# Anderson's bound from overlapping clusters, with boundary terms: 5 electrons in 5 orbitals of the cyanomethyl radical

The cyanomethyl radical (C₂H₂N, SMILES [CH2]C#N, with its heavy atoms numbered from the left). Bond lengths in Å: C2–N 1.16; C1–H5 1.08. We keep 5 electrons in 5 atom-centred combinations of ROHF/6-31G orbitals of the doublet, and freeze the other 16. They are 1 = sp(C1→H5), 2 = s(H5), 3 = p(C2), 4 = p(N), 5 = p(C1). Only the Coulomb integrals (pp|qq) and the larger exchange integrals (pq|pq) are kept, and the mean field of the others is included in h.

H = Σ h_pq E_pq + ½ Σ (pq|rs) (E_pq E_rs − δ_qr E_ps), where E_pq = a†_p↑ a_q↑ + a†_p↓ a_q↓. It is defined by these rounded integrals, in units of 10 millihartree, with h_pq = h_qp and (pq|rs) = (qp|rs) = (rs|pq). Any others are zero.
h11 = −212, h22 = −164, h33 = −167, h44 = −144, h55 = −191, h12 = −42, h34 = −20, h35 = −15, h45 = 4
(11|11) = 80, (11|22) = 50, (11|33) = 32, (11|44) = 20, (11|55) = 60, (22|22) = 82, (22|33) = 23, (22|44) = 16, (22|55) = 38, (33|33) = 65, (33|44) = 37, (33|55) = 33, (44|44) = 74, (44|55) = 20, (55|55) = 59
(15|15) = 7

Proved bounds are rounded outwards, and the gaps between them come from the printed numbers. Means, estimates and other approximate numbers below are rounded one at a time, so a list of them can miss its exact total in the last digit, and one that shows as zero may just be small. The bounds and gains that are used to compare choices come from unrounded coefficients, so a proof with rounded ones can differ from them. Choices that are combined are tuned again together, so their gains do not simply add.

The aim is to bound the lowest energy E of 5 electrons from below. If H is a sum of terms H_c on small clusters, and each has the lowest level e_c, then every H_c − e_c is a sum of squares, and E ≥ Σ e_c. Let z1 = E_11 − 1 be the excess of electrons in orbital 1, S1 its spin, T12 = E_12 + E_21 a hop and P12 = (E_12² + E_21²)/2 a pair hop, and so on.

## A trial state

For an upper bound use a Gutzwiller state ψ. Start from the determinant with these molecular orbitals, given as unnormalized combinations of orbitals 1 to 5:
two electrons in each of (5, 4, 0, 0, 0) and (0, 0, 16, 20, 13)
one up electron in (0, 0, 1, −14, 20)
Expand it in occupations of the original orbitals, and multiply each term by g_p for every doubly occupied p, with g = (0.8, 0.85, 1, 0.45, 0.4).
Summing exactly over its determinants gives ⟨z⟩ ≈ (0.16, −0.16, 0.01, 0.03, −0.04) and E ≤ −657.17.

## Making H short-ranged

Choose a few clusters so that every hop and exchange integral lies in one, preferring those whose couplings are strong and share an orbital: A = {1, 2, 5}, B = {1, 3, 5} and C = {3, 4, 5}. We allow at most four clusters of three orbitals, and stop sooner if an extra one would add little in that respect.
In terms of the z, H has the constant −552.5, the linear terms −13.5 z1 + 4 z2 − 9.5 z3 − 14 z4 − 14 z5, and the repulsion ½ Σ J_pq z_p z_q, with J_pq = (pp|qq) − ½ (pq|pq) for p ≠ q and J_pp = (pp|pp). An exchange integral also contributes (pq|pq)(P_pq − 2 S_p·S_q). The repulsion reaches beyond the clusters, so split it into a part that fits inside them and a long-ranged part W(z) that is a sum of squares when the charges add up to zero. The more is kept inside, the less is lost with W. Tuned numerically for clusters that share each term equally, and rounded, the part inside is
0.1 z1² + 1.5 z2² + 9.5 z3² + 29 z4² + 9.6 z5² − 29.2 z1 z2 + 4.5 z1 z3 + 11.1 z1 z5 − 4.4 z2 z5 + 6.5 z3 z4 − 5.2 z3 z5 − 5.6 z4 z5
Exact elimination shows that the rest, W, is nonnegative for charges that add up to zero. So W(z − m) ≥ 0 for m = (0.2, −0.2, 0, 0, 0), which is near ⟨z⟩ and has the same sum as z. Dropping that square leaves W(z) − W(z − m), which has at most a constant and terms that are linear in z. Since Σ z = 0, we can also take a tuned chemical potential μ = −12.7 from every linear term and put it in the constant, which matters because the number of electrons in a cluster is not fixed. Then
H ≥ −552.508 − 0.68 z1 + 16.74 z2 + 4.1 z3 − 0.5 z4 − 0.7 z5 + 0.1 z1² + 1.5 z2² + 9.5 z3² + 29 z4² + 9.6 z5² − 29.2 z1 z2 + 4.5 z1 z3 + 11.1 z1 z5 − 4.4 z2 z5 + 6.5 z3 z4 − 5.2 z3 z5 − 5.6 z4 z5 − 42 T12 − 14 S1·S5 + 7 P15 − 20 T34 − 15 T35 + 4 T45

## Equal shares

Divide each term about equally among the clusters that contain it:
HA = −0.3 z1 + 16.74 z2 − 0.2 z5 + 0.1 z1² + 1.5 z2² + 3.2 z5² − 29.2 z1 z2 − 42 T12 + 5.5 z1 z5 − 7 S1·S5 + 3.5 P15 − 4.4 z2 z5
HB = −0.38 z1 + 2 z3 − 0.2 z5 + 4.8 z3² + 3.2 z5² + 4.5 z1 z3 + 5.6 z1 z5 − 7 S1·S5 + 3.5 P15 − 2.6 z3 z5 − 7.5 T35
HC = 2.1 z3 − 0.5 z4 − 0.3 z5 + 4.7 z3² + 29 z4² + 3.2 z5² + 6.5 z3 z4 − 20 T34 − 2.6 z3 z5 − 7.5 T35 − 5.6 z4 z5 + 4 T45

| cluster | lowest level, rounded down, with its three best numbers of electrons |
| --- | --- |
| A | −69.69 with 2 (singlet); −71.25 with 3 (doublet); −67.25 with 4 (singlet) |
| B | −11.12 with 2 (singlet); −11.22 with 3 (doublet); −11.23 with 4 (singlet) |
| C | −26.05 with 2 (singlet); −31.02 with 3 (doublet); −31.1 with 4 (singlet) |

So E ≥ −552.508 − 71.25 − 11.23 − 31.1 = −666.088.

## Where the clusters disagree

The bound can be low because we dropped a square, or because the separate ground states of the clusters fail to fit together into one state of all the electrons. To fit, they must at least agree about the orbitals that they share. We compare seven types of operator on those orbitals: charges, squared charges, products of charges, hops, spin couplings, pair hops and hops times charges, by which we mean (z_p + z_q) T_pq. Here are the means in those ground states, for up to three operators of each type, on which they differ most.

| operator | in each cluster | in ψ |
| --- | --- | --- |
| z1 | 0.14 in A, 0.95 in B | 0.16 |
| z3 | 0.01 in B, 0.05 in C | 0.01 |
| z5 | 0.00 in A, 0.04 in B, 0.82 in C | −0.04 |
| z1² | 0.42 in A, 1.00 in B | 0.42 |
| z3² | 0.36 in B, 0.40 in C | 0.35 |
| z5² | 0.00 in A, 0.36 in B, 0.83 in C | 0.15 |
| P15 | 0.00 in A, −0.13 in B | 0.00 |
| z3 z5 | −0.31 in B, −0.06 in C | −0.11 |
| T35 | 1.85 in B, 0.81 in C | 0.97 |
| S3·S5 | −0.48 in B, −0.04 in C | −0.20 |
| P35 | 0.33 in B, 0.04 in C | 0.11 |
| (z3 + z5) T35 | 0.00 in B, 0.49 in C | −0.03 |

Adding x times an operator to one cluster and taking it from another leaves the sum unchanged. To first order it raises the bound by x times the difference of the means, so it should be added where its mean is larger. But that holds only until another level of a cluster becomes its lowest, which can be almost at once, as tuning μ tends to leave two levels nearly tied. So the means are only a guide. Even operators that aren't in H can be moved.

Here is the bound when some types of operator may be moved in the best way, with μ and the split of the repulsion tuned again each time (computed, not proved). With exactly equal shares it is about −665.87, and all the types together would give about −658.84. To find which of them matter, add them one at a time, best first. Stop at four, or once all the rest would gain less than 1 millihartree or 8% of the remaining gap to the upper bound. Besides rounding, two things can make a proof fall short of these bounds: its tuning favours small coefficients, and leaves W a safety margin.

Alone: charges, −665.27; squared charges, −663.33; products of charges, −663.54; hops, −662.86; spin couplings, −663.80; pair hops, −664.10; hops times charges, −665.77. Take the hops.

Adding next: charges, −662.22; squared charges, −660.38; products of charges, −661.34; spin couplings, −662.19; pair hops, −661.54; hops times charges, −662.77. Take the squared charges.

Adding next: charges, −659.84; products of charges, −660.35; spin couplings, −659.55; pair hops, −660.24; hops times charges, −660.34. Take the spin couplings.

Adding next: charges, −659.02; products of charges, −659.48; pair hops, −659.50; hops times charges, −659.45. Take the charges.

## A second bound

Tuned again for that choice, and rounded, the part inside is
0.9 z1² + 6.2 z2² + 35.9 z3² + 46.9 z4² + 7 z5² − 23.8 z1 z2 + 5 z1 z3 + 3.1 z1 z5 − 11.4 z2 z5 + 50.4 z3 z4 + 14 z3 z5 + 7.6 z4 z5
Exact elimination shows that the new W is also nonnegative for charges that add up to zero. With the same m, and μ = −14.1,
H ≥ −552.504 + 1.48 z1 + 18.94 z2 + 5.4 z3 + 0.9 z4 + 0.9 z5 + 0.9 z1² + 6.2 z2² + 35.9 z3² + 46.9 z4² + 7 z5² − 23.8 z1 z2 + 5 z1 z3 + 3.1 z1 z5 − 11.4 z2 z5 + 50.4 z3 z4 + 14 z3 z5 + 7.6 z4 z5 − 42 T12 − 14 S1·S5 + 7 P15 − 20 T34 − 15 T35 + 4 T45

Letting the hops, squared charges, spin couplings and charges move, and rounding, gives
HA = 1.8 z1 + 18.94 z2 − 1.8 z5 + 0.4 z1² + 6.2 z2² + 0.5 z5² − 23.8 z1 z2 − 42 T12 + 1.6 z1 z5 − 14 S1·S5 + 3.5 P15 − 11.4 z2 z5
HB = −0.32 z1 − 0.4 z3 + 0.9 z5 + 0.5 z1² + 4.8 z3² + 8.7 z5² + 5 z1 z3 + 1.5 z1 z5 + 3.5 P15 + 7 z3 z5 − 1.8 T35 − 2 S3·S5
HC = 5.8 z3 + 0.9 z4 + 1.8 z5 + 31.1 z3² + 46.9 z4² − 2.2 z5² + 50.4 z3 z4 − 20 T34 + 7 z3 z5 − 13.2 T35 + 2 S3·S5 + 7.6 z4 z5 + 4 T45

| cluster | lowest level, rounded down, with its three best numbers of electrons |
| --- | --- |
| A | −71.66 with 2 (singlet); −71.64 with 3 (doublet); −71.57 with 4 (singlet) |
| B | −0.44 with 2 (singlet); −0.5 with 3 (doublet); −0.41 with 4 (singlet) |
| C | −34.46 with 2 (singlet); −34.54 with 3 (doublet); −34.61 with 4 (singlet) |

So E ≥ −552.504 − 71.66 − 0.5 − 34.61 = −659.274.

The lower bound is at most 2.11 below the upper bound. Evaluating each nonnegative part in ψ shows where that slack lies.

| part | slack |
| --- | --- |
| the dropped square W(z − m) | 0.08 |
| cluster A, above its lowest level | 0.39 |
| cluster B, above its lowest level | 1.44 |
| cluster C, above its lowest level | 0.19 |
| rounding of the total and of the rows above | 0.01 |

## Result

So, rounding outwards, −659.28 ≤ E ≤ −657.17 is proved for this Hamiltonian. The window is 2.11 wide (about 21 millihartree). Diagonalizing in floating point gives E ≈ −657.51, which isn't part of the proof.

# The same method for 5 electrons in 5 orbitals of the cyanomethyl radical with its C1–H5 bond stretched to 1.40 Å

The cyanomethyl radical (C₂H₂N, SMILES [CH2]C#N, with its heavy atoms numbered from the left), with its C1–H5 bond stretched from 1.07 to 1.40 Å. Bond lengths in Å: C2–N 1.16. We keep 5 electrons in 5 atom-centred combinations of ROHF/6-31G orbitals of the doublet, and freeze the other 16. They are 1 = sp(C1→H5), 2 = s(H5), 3 = p(C2), 4 = p(N), 5 = p(C1). Only the Coulomb integrals (pp|qq) and the larger exchange integrals (pq|pq) are kept, and the mean field of the others is included in h.

H = Σ h_pq E_pq + ½ Σ (pq|rs) (E_pq E_rs − δ_qr E_ps), where E_pq = a†_p↑ a_q↑ + a†_p↓ a_q↓. It is defined by these rounded integrals, in units of 10 millihartree, with h_pq = h_qp and (pq|rs) = (qp|rs) = (rs|pq). Any others are zero.
h11 = −202, h22 = −156, h33 = −165, h44 = −143, h55 = −184, h12 = −26, h34 = −20, h35 = −15, h45 = 4
(11|11) = 74, (11|22) = 42, (11|33) = 31, (11|44) = 20, (11|55) = 58, (22|22) = 74, (22|33) = 21, (22|44) = 15, (22|55) = 32, (33|33) = 65, (33|44) = 37, (33|55) = 33, (44|44) = 74, (44|55) = 20, (55|55) = 59
(15|15) = 6

The aim is to bound the lowest energy E of 5 electrons from below.

## A trial state

For an upper bound use a Gutzwiller state ψ. Start from the determinant with these molecular orbitals, given as unnormalized combinations of orbitals 1 to 5:
two electrons in each of (10, 9, 0, 0, 0) and (0, 0, 16, 20, 13)
one up electron in (0, 0, 1, −14, 20)
Expand it in occupations of the original orbitals, and multiply each term by g_p for every doubly occupied p, with g = (0.75, 0.75, 1, 0.45, 0.4).
Summing exactly over its determinants gives ⟨z⟩ ≈ (0.08, −0.08, 0.01, 0.03, −0.04) and E ≤ −616.22.

## Making H short-ranged

Choose a few clusters so that every hop and exchange integral lies in one, preferring those whose couplings are strong and share an orbital: A = {1, 2, 5}, B = {1, 3, 5} and C = {3, 4, 5}. We allow at most four clusters of three orbitals, and stop sooner if an extra one would add little in that respect.
In terms of the z, H has the constant −544, the linear terms −17 z1 − 9 z2 − 10.5 z3 − 14 z4 − 14.5 z5, and the repulsion ½ Σ J_pq z_p z_q, with J_pq = (pp|qq) − ½ (pq|pq) for p ≠ q and J_pp = (pp|pp). An exchange integral also contributes (pq|pq)(P_pq − 2 S_p·S_q). The repulsion reaches beyond the clusters, so split it into a part that fits inside them and a long-ranged part W(z) that is a sum of squares when the charges add up to zero. Tuned numerically for clusters that share each term equally, and rounded, the part inside is
0.2 z1² + 5.8 z2² + 10.2 z3² + 24.1 z4² + 7.9 z5² − 25.9 z1 z2 + 5 z1 z3 + 8.8 z1 z5 − 9 z2 z5 + 1.9 z3 z4 − 5.7 z3 z5 − 10.6 z4 z5
Exact elimination shows that the rest, W, is nonnegative for charges that add up to zero. So W(z − m) ≥ 0 for m = (0.1, −0.1, 0, 0, 0), which is near ⟨z⟩ and has the same sum as z. Dropping that square leaves W(z) − W(z − m), which has at most a constant and terms that are linear in z. Since Σ z = 0, we can also take a tuned chemical potential μ = −15.9 from every linear term and put it in the constant, which matters because the number of electrons in a cluster is not fixed. Then
H ≥ −544.001 − 0.53 z1 + 7.45 z2 + 5.9 z3 + 2.4 z4 + 1.92 z5 + 0.2 z1² + 5.8 z2² + 10.2 z3² + 24.1 z4² + 7.9 z5² − 25.9 z1 z2 + 5 z1 z3 + 8.8 z1 z5 − 9 z2 z5 + 1.9 z3 z4 − 5.7 z3 z5 − 10.6 z4 z5 − 26 T12 − 12 S1·S5 + 6 P15 − 20 T34 − 15 T35 + 4 T45

## Equal shares

Divide each term about equally among the clusters that contain it:
HA = −0.3 z1 + 7.45 z2 + 0.6 z5 + 0.1 z1² + 5.8 z2² + 2.6 z5² − 25.9 z1 z2 − 26 T12 + 4.4 z1 z5 − 6 S1·S5 + 3 P15 − 9 z2 z5
HB = −0.23 z1 + 3 z3 + 0.6 z5 + 0.1 z1² + 5.1 z3² + 2.6 z5² + 5 z1 z3 + 4.4 z1 z5 − 6 S1·S5 + 3 P15 − 2.9 z3 z5 − 7.5 T35
HC = 2.9 z3 + 2.4 z4 + 0.72 z5 + 5.1 z3² + 24.1 z4² + 2.7 z5² + 1.9 z3 z4 − 20 T34 − 2.8 z3 z5 − 7.5 T35 − 10.6 z4 z5 + 4 T45

| cluster | lowest level, rounded down, with its three best numbers of electrons |
| --- | --- |
| A | −38.89 with 2 (singlet); −38.89 with 3 (doublet); −35.51 with 4 (singlet) |
| B | −11.06 with 2 (singlet); −11.02 with 3 (doublet); −11 with 4 (singlet) |
| C | −28.08 with 2 (singlet); −30.96 with 3 (doublet); −30.85 with 4 (singlet) |

So E ≥ −544.001 − 38.89 − 11.06 − 30.96 = −624.911.

## Where the clusters disagree

The bound can be low because we dropped a square, or because the separate ground states of the clusters fail to fit together into one state of all the electrons. Here are the means in those ground states, for up to three operators of each type, on which they differ most.

| operator | in each cluster | in ψ |
| --- | --- | --- |
| z1 | 0.08 in A, −0.54 in B | 0.08 |
| z3 | −0.32 in B, 0.03 in C | 0.01 |
| z5 | 0.00 in A, −0.14 in B, −0.04 in C | −0.04 |
| z1² | 0.36 in A, 1.00 in B | 0.37 |
| z3² | 0.52 in B, 0.36 in C | 0.35 |
| z5² | 0.00 in A, 0.52 in B, 0.07 in C | 0.15 |
| z1 z5 | 0.00 in A, −0.32 in B | 0.00 |
| S1·S5 | 0.03 in A, 0.00 in B | 0.00 |
| P15 | 0.00 in A, −0.42 in B | 0.00 |
| T35 | 1.47 in B, 0.55 in C | 0.97 |
| S3·S5 | −0.36 in B, −0.06 in C | −0.20 |
| P35 | 0.27 in B, 0.05 in C | 0.11 |
| (z3 + z5) T35 | 0.00 in B, −0.06 in C | −0.03 |

Here is the bound when some types of operator may be moved in the best way, with μ and the split of the repulsion tuned again each time (computed, not proved). With exactly equal shares it is about −624.81, and all the types together would give about −618.10.

Alone: charges, −624.21; squared charges, −622.35; products of charges, −622.93; hops, −622.04; spin couplings, −623.06; pair hops, −623.59; hops times charges, −624.71. Take the hops.

Adding next: charges, −621.33; squared charges, −619.84; products of charges, −620.61; spin couplings, −621.45; pair hops, −620.93; hops times charges, −621.72. Take the squared charges.

Adding next: charges, −618.89; products of charges, −619.81; spin couplings, −619.13; pair hops, −619.73; hops times charges, −619.75. Take the charges.

Adding next: products of charges, −618.88; spin couplings, −618.22; pair hops, −618.77; hops times charges, −618.89. Take the spin couplings.

## A second bound

Tuned again for that choice, and rounded, the part inside is
1.5 z1² + 7.4 z2² + 34.9 z3² + 44.4 z4² + 6.4 z5² − 23 z1 z2 + 4.9 z1 z3 + 3.1 z1 z5 − 14.8 z2 z5 + 46.9 z3 z4 + 12.4 z3 z5 + 4.5 z4 z5
Exact elimination shows that the new W is also nonnegative for charges that add up to zero. With the same m, and μ = −15.1,
H ≥ −544.001 − 1.3 z1 + 6.68 z2 + 5.11 z3 + 1.6 z4 + 1.11 z5 + 1.5 z1² + 7.4 z2² + 34.9 z3² + 44.4 z4² + 6.4 z5² − 23 z1 z2 + 4.9 z1 z3 + 3.1 z1 z5 − 14.8 z2 z5 + 46.9 z3 z4 + 12.4 z3 z5 + 4.5 z4 z5 − 26 T12 − 12 S1·S5 + 6 P15 − 20 T34 − 15 T35 + 4 T45

Letting the hops, squared charges, charges and spin couplings move, and rounding, gives
HA = −0.8 z1 + 6.68 z2 − 1.3 z5 + 0.8 z1² + 7.4 z2² + 1.1 z5² − 23 z1 z2 − 26 T12 + 1.6 z1 z5 − 12 S1·S5 + 3 P15 − 14.8 z2 z5
HB = −0.5 z1 − 0.5 z3 + 0.4 z5 + 0.7 z1² + 4.4 z3² + 7.4 z5² + 4.9 z1 z3 + 1.5 z1 z5 + 3 P15 + 6.2 z3 z5 − 1.6 T35 − 1.8 S3·S5
HC = 5.61 z3 + 1.6 z4 + 2.01 z5 + 30.5 z3² + 44.4 z4² − 2.1 z5² + 46.9 z3 z4 − 20 T34 + 6.2 z3 z5 − 13.4 T35 + 1.8 S3·S5 + 4.5 z4 z5 + 4 T45

| cluster | lowest level, rounded down, with its three best numbers of electrons |
| --- | --- |
| A | −39.31 with 2 (singlet); −39.36 with 3 (doublet); −39.35 with 4 (singlet) |
| B | 0 with 2 (singlet); −0.46 with 3 (doublet); −0.46 with 4 (singlet) |
| C | −34.56 with 2 (singlet); −34.51 with 3 (doublet); −34.56 with 4 (singlet) |

So E ≥ −544.001 − 39.36 − 0.46 − 34.56 = −618.381.

The lower bound is at most 2.17 below the upper bound.

| part | slack |
| --- | --- |
| the dropped square W(z − m) | 0.08 |
| cluster A, above its lowest level | 0.55 |
| cluster B, above its lowest level | 1.39 |
| cluster C, above its lowest level | 0.15 |

## Result

So, rounding outwards, −618.39 ≤ E ≤ −616.22 is proved for this Hamiltonian. The window is 2.17 wide (about 22 millihartree). Diagonalizing in floating point gives E ≈ −616.67, which isn't part of the proof.

# The same method for 5 electrons in 5 orbitals of the cyanomethyl radical with its C1–H5 bond stretched to 2.35 Å

The cyanomethyl radical (C₂H₂N, SMILES [CH2]C#N, with its heavy atoms numbered from the left), with its C1–H5 bond stretched from 1.07 to 2.35 Å. Bond lengths in Å: C2–N 1.16. We keep 5 electrons in 5 atom-centred combinations of ROHF/6-31G orbitals of the doublet, and freeze the other 16. They are 1 = sp(C1→H5), 2 = s(H5), 3 = p(C2), 4 = p(N), 5 = p(C1). Only the Coulomb integrals (pp|qq) and the larger exchange integrals (pq|pq) are kept, and the mean field of the others is included in h.

H = Σ h_pq E_pq + ½ Σ (pq|rs) (E_pq E_rs − δ_qr E_ps), where E_pq = a†_p↑ a_q↑ + a†_p↓ a_q↓. It is defined by these rounded integrals, in units of 10 millihartree, with h_pq = h_qp and (pq|rs) = (qp|rs) = (rs|pq). Any others are zero.
h11 = −179, h22 = −129, h33 = −161, h44 = −144, h55 = −170, h12 = −8, h34 = −20, h35 = −15, h45 = 4
(11|11) = 62, (11|22) = 27, (11|33) = 31, (11|44) = 20, (11|55) = 53, (22|22) = 62, (22|33) = 17, (22|44) = 13, (22|55) = 23, (33|33) = 66, (33|44) = 37, (33|55) = 33, (44|44) = 74, (44|55) = 20, (55|55) = 61
(15|15) = 5

The aim is to bound the lowest energy E of 5 electrons from below.

## A trial state

For an upper bound use a Gutzwiller state ψ. Start from the determinant with these molecular orbitals, given as unnormalized combinations of orbitals 1 to 5:
two electrons in each of (1, 1, 0, 0, 0) and (0, 0, 15, 20, 12)
one up electron in (0, 0, 1, −13, 20)
Expand it in occupations of the original orbitals, and multiply each term by g_p for every doubly occupied p, with g = (0.4, 0.4, 1, 0.45, 0.4).
Summing exactly over its determinants gives ⟨z⟩ ≈ (0.00, 0.00, −0.02, 0.05, −0.03) and E ≤ −551.01.

## Making H short-ranged

Choose a few clusters so that every hop and exchange integral lies in one, preferring those whose couplings are strong and share an orbital: A = {1, 2, 5}, B = {1, 3, 5} and C = {3, 4, 5}. We allow at most four clusters of three orbitals, and stop sooner if an extra one would add little in that respect.
In terms of the z, H has the constant −511.5, the linear terms −19.5 z1 − 18 z2 − 10 z3 − 17 z4 − 13 z5, and the repulsion ½ Σ J_pq z_p z_q, with J_pq = (pp|qq) − ½ (pq|pq) for p ≠ q and J_pp = (pp|pp). An exchange integral also contributes (pq|pq)(P_pq − 2 S_p·S_q). The repulsion reaches beyond the clusters, so split it into a part that fits inside them and a long-ranged part W(z) that is a sum of squares when the charges add up to zero. Tuned numerically for clusters that share each term equally, and rounded, the part inside is
4.8 z1² + 12.5 z2² + 14 z3² + 23.5 z4² + 7.1 z5² − 17.6 z1 z2 + 7 z1 z3 + 9.8 z1 z5 − 10.5 z2 z5 + 4.6 z3 z4 − 6.6 z3 z5 − 14.6 z4 z5
Exact elimination shows that the rest, W, is nonnegative for charges that add up to zero. So W(z − m) ≥ 0 for m = (0, 0, 0, 0, 0), which is near ⟨z⟩ and has the same sum as z. Dropping that square leaves W(z) − W(z − m), which has at most a constant and terms that are linear in z. Since Σ z = 0, we can also take a tuned chemical potential μ = −18 from every linear term and put it in the constant, which matters because the number of electrons in a cluster is not fixed. Then
H ≥ −511.5 − 1.5 z1 + 8 z3 + z4 + 5 z5 + 4.8 z1² + 12.5 z2² + 14 z3² + 23.5 z4² + 7.1 z5² − 17.6 z1 z2 + 7 z1 z3 + 9.8 z1 z5 − 10.5 z2 z5 + 4.6 z3 z4 − 6.6 z3 z5 − 14.6 z4 z5 − 8 T12 − 10 S1·S5 + 5 P15 − 20 T34 − 15 T35 + 4 T45

## Equal shares

Divide each term about equally among the clusters that contain it:
HA = −0.8 z1 + 1.7 z5 + 2.4 z1² + 12.5 z2² + 2.4 z5² − 17.6 z1 z2 − 8 T12 + 4.9 z1 z5 − 5 S1·S5 + 2.5 P15 − 10.5 z2 z5
HB = −0.7 z1 + 4 z3 + 1.7 z5 + 2.4 z1² + 7 z3² + 2.4 z5² + 7 z1 z3 + 4.9 z1 z5 − 5 S1·S5 + 2.5 P15 − 3.3 z3 z5 − 7.5 T35
HC = 4 z3 + z4 + 1.6 z5 + 7 z3² + 23.5 z4² + 2.3 z5² + 4.6 z3 z4 − 20 T34 − 3.3 z3 z5 − 7.5 T35 − 14.6 z4 z5 + 4 T45

| cluster | lowest level, rounded down, with its three best numbers of electrons |
| --- | --- |
| A | −6.8 with 0 (singlet); −7 with 2 (singlet); −6.99 with 3 (doublet) |
| B | −10.27 with 2 (singlet); −10.27 with 3 (doublet); −8.56 with 4 (singlet) |
| C | −29.83 with 2 (singlet); −31.3 with 3 (doublet); −31.44 with 4 (singlet) |

So E ≥ −511.5 − 7 − 10.27 − 31.44 = −560.21.

## Where the clusters disagree

The bound can be low because we dropped a square, or because the separate ground states of the clusters fail to fit together into one state of all the electrons. Here are the means in those ground states, for up to three operators of each type, on which they differ most.

| operator | in each cluster | in ψ |
| --- | --- | --- |
| z1 | 0.14 in A, 0.00 in B | 0.00 |
| z5 | −0.99 in A, 0.06 in B, 0.84 in C | −0.03 |
| z1² | 0.22 in A, 0.00 in B | 0.14 |
| z3² | 0.30 in B, 0.42 in C | 0.35 |
| z5² | 1.00 in A, 0.30 in B, 0.85 in C | 0.13 |
| z1 z5 | −0.15 in A, 0.00 in B | 0.00 |
| S1·S5 | 0.00 in A, 0.09 in B | 0.00 |
| P15 | −0.06 in A, 0.00 in B | 0.00 |
| z3 z5 | −0.30 in B, −0.16 in C | −0.10 |
| T35 | 1.80 in B, 0.82 in C | 0.91 |
| S3·S5 | −0.51 in B, −0.05 in C | −0.18 |
| P35 | 0.29 in B, 0.05 in C | 0.10 |
| (z3 + z5) T35 | 0.00 in B, 0.42 in C | −0.04 |

Here is the bound when some types of operator may be moved in the best way, with μ and the split of the repulsion tuned again each time (computed, not proved). With exactly equal shares it is about −560.01, and all the types together would give about −553.25.

Alone: charges, −559.35; squared charges, −557.23; products of charges, −559.27; hops, −556.88; spin couplings, −557.40; pair hops, −558.42; hops times charges, −560.01. Take the hops.

Adding next: charges, −556.19; squared charges, −554.63; products of charges, −555.71; spin couplings, −556.18; pair hops, −556.41; hops times charges, −556.84. Take the squared charges.

Adding next: charges, −553.60; products of charges, −554.62; spin couplings, −554.22; pair hops, −554.59; hops times charges, −554.62. Take the charges.

Adding next: products of charges, −553.60; spin couplings, −553.30; pair hops, −553.59; hops times charges, −553.60. Take the spin couplings.

## A second bound

Tuned again for that choice, and rounded, the part inside is
14 z1² + 21 z2² + 21.9 z3² + 29.9 z4² + 8.5 z5² + 7 z1 z3 + 15.4 z1 z5 − 5.1 z2 z5 + 18.9 z3 z4 − 9 z4 z5
Exact elimination shows that the new W is also nonnegative for charges that add up to zero. With the same m, and μ = −16.1,
H ≥ −511.5 − 3.4 z1 − 1.9 z2 + 6.1 z3 − 0.9 z4 + 3.1 z5 + 14 z1² + 21 z2² + 21.9 z3² + 29.9 z4² + 8.5 z5² + 7 z1 z3 + 15.4 z1 z5 − 5.1 z2 z5 + 18.9 z3 z4 − 9 z4 z5 − 8 T12 − 10 S1·S5 + 5 P15 − 20 T34 − 15 T35 + 4 T45

Letting the hops, squared charges, charges and spin couplings move, and rounding, gives
HA = −3.4 z1 − 1.9 z2 − 0.2 z5 + 6.7 z1² + 21 z2² − 0.2 z5² − 8 T12 + 7.7 z1 z5 − 10 S1·S5 + 2.5 P15 − 5.1 z2 z5
HB = −0.1 z3 + 0.8 z5 + 7.3 z1² + 7.9 z5² + 7 z1 z3 + 7.7 z1 z5 + 2.5 P15 − 2.4 T35 − 2.6 S3·S5
HC = 6.2 z3 − 0.9 z4 + 2.5 z5 + 21.9 z3² + 29.9 z4² + 0.8 z5² + 18.9 z3 z4 − 20 T34 − 12.6 T35 + 2.6 S3·S5 − 9 z4 z5 + 4 T45

| cluster | lowest level, rounded down, with its three best numbers of electrons |
| --- | --- |
| A | −8.45 with 2 (singlet); −8.48 with 3 (doublet); −8.42 with 4 (singlet) |
| B | −0.65 with 2 (singlet); −0.75 with 3 (doublet); −0.72 with 4 (singlet) |
| C | −31.22 with 2 (singlet); −32.67 with 3 (doublet); −32.67 with 4 (singlet) |

So E ≥ −511.5 − 8.48 − 0.75 − 32.67 = −553.4.

The lower bound is at most 2.39 below the upper bound.

| part | slack |
| --- | --- |
| the dropped square W(z − m) | 0.04 |
| cluster A, above its lowest level | 1.25 |
| cluster B, above its lowest level | 1.07 |
| cluster C, above its lowest level | 0.03 |

## Result

So −553.40 ≤ E ≤ −551.01 is proved for this Hamiltonian. The window is 2.39 wide (about 24 millihartree). Diagonalizing in floating point gives E ≈ −552.10, which isn't part of the proof.